Nucleation of superconductivity in a film in a stepped magnetic field

The linearized Ginzburg–Landau operator H = −∂²/∂x² + (−i∂/∂y − A(x))² acts in the continuum strip, with ∂ψ/∂x = 0 at x = 0 and ∂ψ/∂x = 0 at x = 2. The field B = A′ is 1 for 0 < x < 1 and 0 for 1 < x < 2, and A(0) = 0. Enclose E, the bottom of the spectrum.

Bounds are rounded outwards (lower ones down, upper ones up), and the least values of G and the parabolas' minima are rounded down. Gaps come from the printed numbers.

Here A = x and 1 in turn. For ψ = e^(iky)f(x), the potential for f is (A − k)², with lowest level E(k).

From above, take f = 1 on 0 < x < 2. It has ∫f′² = 0.
x | ∫f² | ∫Af² | ∫A²f²
0 to 1 | 1 | 1/2 | 1/3
1 to 2 | 1 | 1 | 1
The best k is ⟨A⟩ ≈ 0.7500, with energy 0 + 0.6667 − 0.5625, so E ≤ 0.105.

At k = 0.8, for any continuous F, expanding ∫(f′ + Ff)² ≥ 0 bounds E(k) by the least of G = F′ − F² + (A − 0.8)².
x | F | G | least
0 to 0.25 | −0.24x | 0.4 − 1.6x + 0.9424x² | 0.058
0.25 to 0.5 | −0.05 − 0.04x | 0.5975 − 1.604x + 0.9984x² | 0.045
0.5 to 0.75 | −0.11 + 0.08x | 0.7079 − 1.5824x + 0.9936x² | 0.080
0.75 to 1 | −0.11 + 0.08x | 0.7079 − 1.5824x + 0.9936x² | 0.077
1 to 1.25 | −0.07 + 0.04x | 0.0751 + 0.0056x − 0.0016x² | 0.079
1.25 to 1.5 | −0.07 + 0.04x | 0.0751 + 0.0056x − 0.0016x² | 0.079
1.5 to 1.75 | −0.07 + 0.04x | 0.0751 + 0.0056x − 0.0016x² | 0.079
1.75 to 2 | 0 | 0.04 | 0.040
The boundary terms have the right sign, as F(0) = 0 ≥ 0 and F(2) = 0 ≤ 0, so E(0.8) ≥ 0.040, against an uncertified estimate of 0.102.

A ranges from 0 to 1, and beyond those k the potential only rises. In between, E(k) − k² is a minimum of functions linear in k, so it's concave and lies above its chords. Fine step potentials bound E(k) at each node:
k | E(k) ≥ | parabola below E back to the last node (rounded) | its minimum
0 | 0.608 | – | –
0.7 | 0.105 | k² − 1.4186k + 0.6080 | 0.105 at 0.7
0.78 | 0.101 | k² − 1.5300k + 0.6860 | 0.100 at 0.765
1 | 0.148 | k² − 1.5664k + 0.7144 | 0.100 at 0.78
The weakest stretch, 0.7 to 0.78, gives E ≥ 0.100.

Finite elements at k = 0.769 give E ≤ 0.101508. Adding nodes where the bound is weakest, with each E(k) bounded to five places:
nodes | weakest k | lower | gap/max abs(B) | seconds
2 | 0.73 | 0.075 | 0.027 | 0.04
4 | 0.77 | 0.10137 | 1.4e-4 | 0.07
5 | 0.77 | 0.101474 | 3.4e-5 | 0.08
With 5 nodes, the parabolas stay above the unrounded upper bound outside [0.76, 0.78], so any minimizing k lies there.

At k = 0.769, ⟨x⟩ ≈ 1.03, ⟨(A − k)²⟩ ≈ 0.0986 and E″ ≈ 1.7, and the regions hold 0.4742 and 0.5258 of the state (uncertified).